Ising chain, with J₁, J₂, J₄, K, L and h

An infinite chain has spins σ = ±1. The energy is the sum over i of w = J₁σᵢ₋₁σᵢ + J₂σᵢ₋₂σᵢ + J₄σᵢ₋₄σᵢ + Kσᵢ₋₃σᵢ₋₁σᵢ + Lσᵢ₋₄σᵢ₋₃σᵢ₋₁σᵢ − hσᵢ. Bound the least energy per site, E₀, over all sequences, for (J₁, J₂, J₄, K, L, h) = (−4, 3, 5, −5, 4, 9) and (2, −1, 2, −1, 2, 5).

A sequence is a walk v → v′ on 16 states, the last four symbols, and w(x) is the cost of appending x. For any function u, u(v′) − u(v) telescopes, so E₀ ≥ min [w + u(v′) − u(v)] over all steps. Any cycle's mean cost is an upper bound, and the best u reaches the minimum mean cycle.

For (−4, 3, 5, −5, 4, 9), no step is cheaper than appending + to −+−+, so E₀ ≥ −4 − 3 − 5 − 5 − 4 − 9 = −30. Howard's policy iteration chooses one step p from each state, at first the cheapest. It keeps the best cycle, reroutes the states that miss it, and solves u(v) = w − (cycle mean) + u(v′) along p. The next round takes the steps of least w + u(v′). The table gives each round's p, after rerouting, and its u.

v | w(+) | w(−) | p₁ | u₁ | p₂ | u₂
++++ | −6 | 6 | + | 0 | − | 0
+++− | 4 | −4 | − | −16 | − | −14
++−+ | −12 | 12 | + | −22 | + | −16
++−− | −2 | 2 | + | −18 | + | −18
+−++ | −4 | 4 | + | −16 | + | −12
+−+− | 2 | −2 | − | −16 | + | −24
+−−+ | −10 | 10 | + | −22 | − | −24
+−−− | −4 | 4 | + | −22 | − | −24
−+++ | −24 | 24 | + | −18 | + | −16
−++− | 2 | −2 | − | −14 | − | −12
−+−+ | −30 | 30 | + | −40 | + | −34
−+−− | −4 | 4 | + | −20 | + | −20
−−++ | −6 | 6 | + | −18 | + | −14
−−+− | −16 | 16 | + | −50 | + | −42
−−−+ | −12 | 12 | + | −24 | − | −22
−−−− | −22 | 22 | + | −40 | + | −36

Gaps are relative to the full range of the energy per site, from the minimum to the maximum mean cycle, 30.
Round 1: repeating (+) gives E₀ ≤ −6. The worst step, +−+− → −+−+, gives E₀ ≥ 2 − 40 + 16 = −22, a gap of 53%.
Round 2: repeating (−−+−++++) gives E₀ ≤ −8. Take u = u₂. Then no excess Δ = w + u(v′) − u(v) + 8 is negative:

v | u | Δ(+) | Δ(−)
++++ | 0 | 2 | 0
+++− | −14 | 10 | 0
++−+ | −16 | 0 | 12
++−− | −18 | 0 | 4
+−++ | −12 | 0 | 12
+−+− | −24 | 0 | 10
+−−+ | −24 | 8 | 0
+−−− | −24 | 6 | 0
−+++ | −16 | 0 | 34
−++− | −12 | 6 | 0
−+−+ | −34 | 0 | 48
−+−− | −20 | 0 | 8
−−++ | −14 | 0 | 16
−−+− | −42 | 0 | 46
−−−+ | −22 | 4 | 0
−−−− | −36 | 0 | 30

Δ vanishes along −−+− → −+−+ → +−++ → −+++ → ++++ → +++− → ++−− → +−−+ → −−+−, which repeats (++++−−+−), so E₀ = (K − 2J₄ − 2L − h)/4 = −8. No other cycle ties. A cheapest fault, …(++++−−+−) +++++−−+− (++++−−+−)…, pays 2 on ++++ → ++++. Now vary K alone. As E₀ is concave, certificates at the crossings and limits (not shown) prove the whole table.

a ground state | E₀ | range
(+) | K − 1 | K ≤ −23/3
(++++−−+−) | (K − 27)/4 | −23/3 ≤ K ≤ −19/7
(++++−−) | (−25 − K)/3 | −19/7 ≤ K ≤ 19/5
(++++−+−−) | (−27 − 3K)/4 | 19/5 ≤ K ≤ 121/7
(+++−+−−) | (−17 − 7K)/7 | K ≥ 121/7

For (2, −1, 2, −1, 2, 5), no step is cheaper than appending + to −−+−, so E₀ ≥ −2 − 1 − 2 − 1 − 2 − 5 = −13.

v | w(+) | w(−) | p₁ | u₁ | p₂ | u₂ | p₃ | u₃ | p₄ | u₄
++++ | −1 | 1 | + | 0 | − | 4/5 | − | 4/5 | − | 0
+++− | −7 | 7 | + | −26 | + | −18/5 | + | −18/5 | + | −38/7
++−+ | 1 | −1 | − | −20 | − | 0 | − | 0 | − | −20/7
++−− | −5 | 5 | + | −14 | + | −38/5 | + | −38/5 | + | −66/7
+−++ | −3 | 3 | + | −10 | − | 14/5 | − | 14/5 | + | −22/7
+−+− | −5 | 5 | + | −20 | + | −12/5 | + | −12/5 | + | −44/7
+−−+ | −1 | 1 | + | −10 | − | −6 | − | −6 | − | −62/7
+−−− | −3 | 3 | + | −12 | − | −36/5 | − | −36/5 | − | −8
−+++ | −9 | 9 | + | −8 | − | 44/5 | + | −24/5 | + | −32/7
−++− | −7 | 7 | + | −26 | + | −18/5 | + | −18/5 | + | −38/7
−+−+ | −7 | 7 | + | −16 | + | −4/5 | + | −4/5 | + | −40/7
−+−− | −5 | 5 | + | −14 | + | −38/5 | + | −38/5 | + | −66/7
−−++ | −3 | 3 | + | −10 | − | 14/5 | − | 14/5 | + | −22/7
−−+− | −13 | 13 | + | −28 | + | −52/5 | + | −52/5 | + | −100/7
−−−+ | −1 | 1 | + | −10 | − | −6 | − | −6 | − | −62/7
−−−− | −11 | 11 | + | −20 | + | −68/5 | + | −68/5 | + | −108/7

Gaps are relative to the full range, 108/7.
Round 1: repeating (+) gives E₀ ≤ −1. The worst step, ++++ → +++−, gives E₀ ≥ 1 − 26 = −25, a gap of 156%.
Round 2: repeating (−++−+) gives E₀ ≤ −17/5. The worst step, −+++ → ++++, gives E₀ ≥ −9 + 4/5 − 44/5 = −17, a gap of 88%.
Round 3: repeating (−++−+) gives E₀ ≤ −17/5. A worst step, +−++ → −+++, gives E₀ ≥ −3 − 24/5 − 14/5 = −53/5, a gap of 47%.
Round 4: repeating (−+−++++) gives E₀ ≤ −31/7. Take u = u₄. Then no excess Δ = w + u(v′) − u(v) + 31/7 is negative:

v | u | Δ(+) | Δ(−)
++++ | 0 | 24/7 | 0
+++− | −38/7 | 0 | 52/7
++−+ | −20/7 | 36/7 | 0
++−− | −66/7 | 0 | 76/7
+−++ | −22/7 | 0 | 36/7
+−+− | −44/7 | 0 | 44/7
+−−+ | −62/7 | 64/7 | 0
+−−− | −8 | 4/7 | 0
−+++ | −32/7 | 0 | 88/7
−++− | −38/7 | 0 | 52/7
−+−+ | −40/7 | 0 | 76/7
−+−− | −66/7 | 0 | 76/7
−−++ | −22/7 | 0 | 36/7
−−+− | −100/7 | 0 | 156/7
−−−+ | −62/7 | 64/7 | 0
−−−− | −108/7 | 0 | 108/7

Δ vanishes along +−+− → −+−+ → +−++ → −+++ → ++++ → +++− → ++−+ → +−+−, which repeats (++++−+−), so E₀ = (3J₂ − J₁ − J₄ − K − 5L − 3h)/7 = −31/7. No other cycle ties. A cheapest fault, …(++++−+−) +++++−+− (++++−+−)…, pays 24/7 on ++++ → ++++. Now vary h ≥ 0 alone.

a ground state | E₀ | range
(++−+−−−−+−) | (h − 16)/5 | 0 ≤ h ≤ 1
(++++−+−−+−) | (−14 − h)/5 | 1 ≤ h ≤ 9/4
(++++−+−) | (−16 − 3h)/7 | 9/4 ≤ h ≤ 11
(+) | 4 − h | h ≥ 11